A four-state model of the π population of N3 in 2-pyrimidinone, bounded by hand

2-Pyrimidinone, C₄H₄N₂O, is the planar ring NH–C(O)–N–CH–CH–CH, numbered 1 to 6 in that order, with O7 on C2. The ring atoms lie on a circle in the yz plane, with z pointing from its centre to N1 and numbers increasing from +z towards +y, and outside bonds are radial. It has N1–C2 = 1.41, C2–N3 = 1.40, N3–C4 = 1.30, C4–C5 = 1.43, C5–C6 = 1.37, C6–N1 = 1.36, C2–O7 = 1.21, N–H = 1.01 and C–H = 1.09 Å. Take the Coulomb Hamiltonian Ĥ of 8 π electrons (42 more are frozen) in 7 orbitals: π₁² π₂² π₃² π₄² of Hartree–Fock (RHF) in cc-pVDZ, and the 3 virtual π combinations closest to the STO-3G space. A is the π population of N3, the number of electrons in its atomic orbital. Atomic orbitals are the valence STO-3G functions, projected on the active orbitals and Löwdin-orthogonalized.

Keep only the RHF determinant Φ and the normalized parts π₃² → π₅² of ĤΦ, π₄ → π₅ of AΦ and π₄² → π₆² of ĤΦ. In that order, rounding defines a finite model. With rows separated by semicolons, the energy above Φ's, in 0.01 Eh, is
H = [0, 7, 0, 6; 7, 80, −3, 0; 0, −3, 31, 2; 6, 0, 2, 75],
and A = 1.2334 + 0.01B, with
B = [0, 0, 26, 0; 0, −24, 0, 0; 26, 0, 1, 0; 0, 0, 0, −33].
Enclose ⟨B⟩ in the lowest eigenvector ψ of H, whose eigenvalue is E₀. Bounds are rounded outwards.

The bounds on s² and 2sΔ, and the second proof's energy U, are rounded up before they are used. Widths and the percentage come from the printed numbers.

Without its first row and column, H has Gershgorin discs that start at 80 − 3 = 77, 31 − 3 − 2 = 26 and 75 − 2 = 73. By interlacing, its second eigenvalue is at least β = 26. The discs of B give −33 ≤ B ≤ 27. A trial vector with mean energy U and variance σ² is within an angle of ψ whose sine s obeys s² ≤ σ²/(σ² + (β − U)²). If B has mean b and variance Δ² in it, splitting ψ along and across it gives b − 2sΔ − s²(b + 33) ≤ ⟨B⟩ ≤ b + 2sΔ + s²(27 − b).

Φ itself has U = b = 0, σ² = 7² + 6² = 85 and Δ² = 26² = 676. So s² ≤ 85/(85 + 26²) ≈ 0.112, 2sΔ ≤ 17.5, and ⟨B⟩ lies in [−22, 21].

First-order perturbation theory gives (1, −7/80, 0/31, −6/75), and 20 times that rounds to v = (20, −2, 0, −2). Then v·v = 408, Hv = (−26, −20, 2, −30) and Bv = (0, 48, 520, 66), so U = −420/408 ≈ −1.02941, σ² = 1980/408 − U² ≈ 3.7933, b = −228/408 ≈ −0.559 and Δ² = 277060/408 − b² ≈ 678.8. So s² ≤ 3.7933/(3.7933 + 27.029²) ≈ 0.00517, 2sΔ ≤ 3.75, and ⟨B⟩ lies in [−4.5, 3.4].

Correcting each entry but the first by its residual over H_ii − U gives (20, −2 + 22.1/81, −2/32, −2 + 32.1/76), and 5 times that rounds to v = (100, −9, 0, −8). Then v·v = 10145, Hv = (−111, −20, 11, 0) and Bv = (0, 216, 2600, 264), so U = −10920/10145 ≈ −1.076392, σ² = 12842/10145 − U² ≈ 0.10722, b = −4056/10145 ≈ −0.400 and Δ² = 6876352/10145 − b² ≈ 677.6. So s² ≤ 0.10722/(0.10722 + 27.076²) ≈ 0.000147, 2sΔ ≤ 0.632, and ⟨B⟩ lies in [−1.1, 0.3].

A second proof needs no gap. If H + λB − L is positive, its mean in ψ gives λ⟨B⟩ ≥ L − E₀ ≥ L − U, with U = −1.0763 from the last v. Each L is just under the lowest eigenvalue of H + λB, found numerically, at the best of 12 round λ of each sign. For λ = 0.01 and L = −1.0855 that matrix is [1.0855, 7, 0.26, 6; 7, 80.8455, −3, 0; 0.26, −3, 32.0955, 2; 6, 0, 2, 75.7555]. Eliminating from the last row up, exactly but shown rounded, leaves [0.61029, 7, 0.1016; 7, 80.8455, −3; 0.1016, −3, 32.0427], then [0.60996, 7.00951; 7.00951, 80.56462], and finally 0.60996 − 7.00951²/80.56462 ≈ 0.0001. All pivots are positive, so ⟨B⟩ ≥ (−1.0855 + 1.0763)/0.01 = −0.92.

For λ = −0.01 and L = −1.0746 that matrix is [1.0746, 7, −0.26, 6; 7, 81.3146, −3, 0; −0.26, −3, 32.0646, 2; 6, 0, 2, 76.4046]. Eliminating from the last row up, exactly but shown rounded, leaves [0.60342, 7, −0.41706; 7, 81.3146, −3; −0.41706, −3, 32.01225], then [0.59799, 6.96092; 6.96092, 81.03346], and finally 0.59799 − 6.96092²/81.03346 ≈ 4×10⁻⁵. All pivots are positive, so ⟨B⟩ ≤ (−1.0746 + 1.0763)/(−0.01) = −0.17.

The second proof's interval is 1.9 times narrower than the first proof's best. Together they put ⟨B⟩ in [−0.92, −0.17], and this model's ⟨A⟩ in [1.2242, 1.2317]. Diagonalization (uncertified) gives E₀ = −1.0779, a second eigenvalue of 30.7 against β = 26, and ⟨B⟩ = −0.542, of whose size the width is 138%. With all ¹A′ states of these orbitals, ⟨A⟩ would be 1.174; the bounds cover neither the truncation nor the rounding.